Weighted clusters for the spin-1 bilinear-biquadratic model on a partly bond-decorated Cairo pentagonal lattice, J = (1, 0.3), b = −2

Spins 1 sit on the infinite Cairo pentagonal lattice with an extra site on each bond of one kind. Its 2D cell has eight sites (A1, A2, B1 to B4, C1, C2), and B4(0,1) is B4 shifted by (0,1) cells. Each cell's twelve bonds form two symmetry classes:
class 1, J₁ = 1: A1–B1, A1–B2, A1–B3, A1–B4(0,1), A2–B1, A2–B2(−1,−1), A2–B3(−1,0), A2–B4 (original bonds, making a connected net)
class 2, J₂ = 0.3: B1–C1, B2–C1(1,0), B3–C2, B4–C2 (making three-site paths)
H = Σ J [Sᵢ·Sⱼ + b (Sᵢ·Sⱼ)²] counts each bond once, with b = −2 and ħ = 1. Bound the ground-state energy per site, e.

Bounds are rounded outwards (lower ones down, upper ones up). Unless stated otherwise, gaps and percentages come from the printed numbers.

Let c₁, c₂ be the means of ⟨S·S⟩ over each class and q₁, q₂ those of ⟨(S·S)²⟩ over each class. Then e = c₁ + 0.15 c₂ − 2q₁ − 0.3 q₂. One bond has S·S = −2, −1, 1 at total spin 0, 1, 2, with levels −10, −3, −1 in class 1; −3, −0.9, −0.3 in class 2. Term by term, e ≥ −10 − (1/2) × 3 = −11.5000.

Any state bounds e from above. These repeat a unit along the given cell vectors, perhaps with commuting or disjoint gates on top, so that interval arithmetic can evaluate them on the infinite lattice.
optimized unit | repeated by | e ≤
eight unentangled spins | (1,0) (0,1) | −5.75 + 10⁻⁶
one 8-site cluster | (1,0) (0,1) | −6.3942
one 8-site cluster joined by two 3-site gates | (1,0) (0,1) | −6.6544

For Anderson's cluster bound, spread one cell's total couplings, 8 for c₁, 1.2 for c₂, −16 for q₁ and −2.4 for q₂, over the matching terms in a cluster, to make an operator W. Averaged over its symmetry copies, ⟨W⟩ = 8e in the ground state, so e ≥ λ/8 for its lowest eigenvalue λ. The weights can be tuned, and other terms added with weights that cancel over equivalent places, since neither changes that average. These are six of 38 clusters tried with tuned weights, each the best trade-off of bound and simplicity in its size range, except IV, picked as a weaker contrast:
I, B1 with its three neighbours: B1, C1, A1, A2
II, A1 with three of its four neighbours and one further site: A1, B1, B2, B3, C1(1,0)
III, a class-1 bond with four of its five neighbours and one further site: A1, B1, C1, B3, B4(0,1), B2, B2(−1,0)
IV, C1 with its two neighbours and four further sites: C1, B1, B2(−1,0), A1, A2, A1(−1,0), A2(0,1)
V, a class-1 bond with its five neighbours and one further site: A1, B1, C1, B3, B4(0,1), A2, B2, B2(−1,0)
VI, B1 with its three neighbours and six further sites: B1, C1, B2(−1,0), A1, A2, B3, B4, C2, B3(−1,0), B4(0,1)

The table has certified lower bounds on e, with the number of free weights in brackets. The gap is from a row's best bound to the best trial state's energy, relative to 3.5877, that state's depth below the infinite-temperature energy −46/15.
cluster | sites | bonds by class | equal weights | tuned weights | added pair terms | added four-site terms | gap | seconds
I | 4 | 2+1 | −7.8790 | none free | none free | none free | 34% | <0.1
II | 5 | 3+1 | −7.6292 | −7.5611 (4) | −7.5342 (6) | none free | 25% | 0.1
III | 7 | 4+2 | −7.1116 | −7.0503 (8) | −6.9792 (18) | −6.9786 (29) | 9.0% | 2
IV | 7 | 4+2 | −7.8775 | none free | −7.5706 (2) | none free | 26% | 0.4
V | 8 | 5+2 | −7.5266 | −7.0087 (10) | −6.9132 (26) | −6.9118 (43) | 7.2% | 5
VI | 10 | 6+4 | −7.3577 | −7.1895 (8) | −7.1398 (20) | not run | 14% | 30
On V, tuned weights close 59% of the gap from −7.5266, added pair terms 11% and added four-site terms 0.16%. The 8 sites of V beat the 10 of VI by 0.228.

Number the sites of V from 1 to 8. Each row's terms share its weight evenly.
for | terms | equal weight | mean in a ground state of that W | tuned weight
c₁ | 1–2 | 1.6 | −0.514 | 4.9
c₁ | 1–4 | 1.6 | −1.188 | 1.3
c₁ | 1–5 | 1.6 | −1.188 | 1.3
c₁ | 1–7 | 1.6 | −1.188 | 1.3
c₁ | 2–6 | 1.6 | −1.890 | −0.8
c₂ | 2–3 | 0.6 | −0.276 | 1
c₂ | 3–8 | 0.6 | −1.972 | 0.2
q₁ | 1–2 | −3.2 | 1.811 | −3
q₁ | 1–4 | −3.2 | 2.587 | −3.7
q₁ | 1–5 | −3.2 | 2.587 | −3.7
q₁ | 1–7 | −3.2 | 2.587 | −3.7
q₁ | 2–6 | −3.2 | 3.770 | −1.9
q₂ | 2–3 | −1.2 | 1.580 | −1.7
q₂ | 3–8 | −1.2 | 3.940 | −0.7
Equal weights let q₁ be 1.811 on 1–2 but 3.770 on the equivalent 2–6. Tuning gives these two terms the weights −3.0 and −1.9, and both means become 2.446 in a mixture of the tuned W's lowest states. For total Sᶻ = 0, 1, 2, 3, 4, W's lowest levels are −56.0734, −56.0734, −56.0734, −55.3290, −55.3290, and no other sector goes below the least of them. With these rounded weights, interval Cholesky factorization proves W ≥ −56.0735, so e ≥ −7.0092. The table's −7.0087 comes from a separate certificate, with the weights tuned to seven decimals.

That optimum still tells apart operators that the lattice makes equivalent. Added terms equalize the sets (a), (b) and (c) in turn, each the best of up to four tried, using ten of the 16 further free weights.
set | added terms | mean just before its turn | weight
(a) | S·S on 1–8 | −0.615 | 1.7
(a) | S·S on 4–6 | −1.104 | −1.3
(a) | S·S on 6–8 | −1.032 | −0.4
(b) | S·S on 2–4 | 0.775 | −3.3
(b) | S·S on 2–5 | 0.828 | −0.1
(b) | S·S on 4–7 | 0.890 | 0.8
(b) | S·S on 5–7 | 0.914 | 2.5
(b) | S·S on 5–8 | 0.854 | 0.1
(c) | (S·S)² on 2–4 | 1.111 | −1.8
(c) | (S·S)² on 2–5 | 1.140 | 0.8
(c) | (S·S)² on 4–7 | 1.149 | 0.3
(c) | (S·S)² on 5–7 | 1.189 | 1.4
(c) | (S·S)² on 5–8 | 1.097 | −0.7
The 14 earlier weights are now 1.9, 0.5, 1.8, 2.6, 1.2, 1, 0.2, −4.8, −3.9, −3.4, −2.8, −1.1, −1.8, −0.6. With this rounding, W ≥ −55.4224, so e ≥ −6.9278, a gain of 0.0814. With unrounded weights, the three steps bring 54%, 31% and 15% of the gain. The table's −6.9132 comes from a separate certificate, with all 26 free weights tuned to seven decimals.

The best lower bound is the table's entry for V with added four-site terms, whose certificate isn't printed. So −6.9118 ≤ e ≤ −6.6544, which is 0.9044 to 1.1618 below the unentangled state's −5.75. Diagonalizing 8 sites with periods (1,0) (0,1) gives an uncertified −7.0082, which the lower bound rules out for the infinite lattice.
uncertified mean | optimum of cluster V | best trial state | difference × coefficient in e
c₁ | −1.1127 | −1.0980 | 0.0147
c₂ | −1.2313 | −1.0465 | 0.0277
q₁ | 2.4259 | 2.3713 | 0.1092
q₂ | 2.5420 | 2.1891 | 0.1059
The last column adds up to 0.2575, which differs from cluster V's gap of 0.2574 owing to rounding.

Retuning cluster V, without added terms, at other values of b gives these bounds, beside its uncertified means:
b | e ≥ | c₁ | c₂ | q₁ | q₂
−3.5 | −11.2996 | −1.07 | −1.22 | 2.46 | 2.71
−3 | −9.8655 | −1.08 | −1.23 | 2.46 | 2.70
−2.5 | −8.4348 | −1.10 | −1.25 | 2.45 | 2.69
−1.5 | −5.5897 | −1.15 | −1.28 | 2.43 | 2.64
−1 | −4.1817 | −1.19 | −1.31 | 2.41 | 2.60
0 | −1.4428 | −1.24 | −1.35 | 2.27 | 2.41
Used as a trial state at another b, the original ground state has energy e + (q₁ + 0.15 q₂)(b + 2), which can't be below that row's bound. Since e ≤ −6.6544, b = 0 gives q₁ + 0.15 q₂ ≥ (−1.4428 + 6.6544)/2 ≥ 2.605 and b = −3.5 gives q₁ + 0.15 q₂ ≤ (−11.2996 + 6.6544)/(−1.5) ≤ 3.097.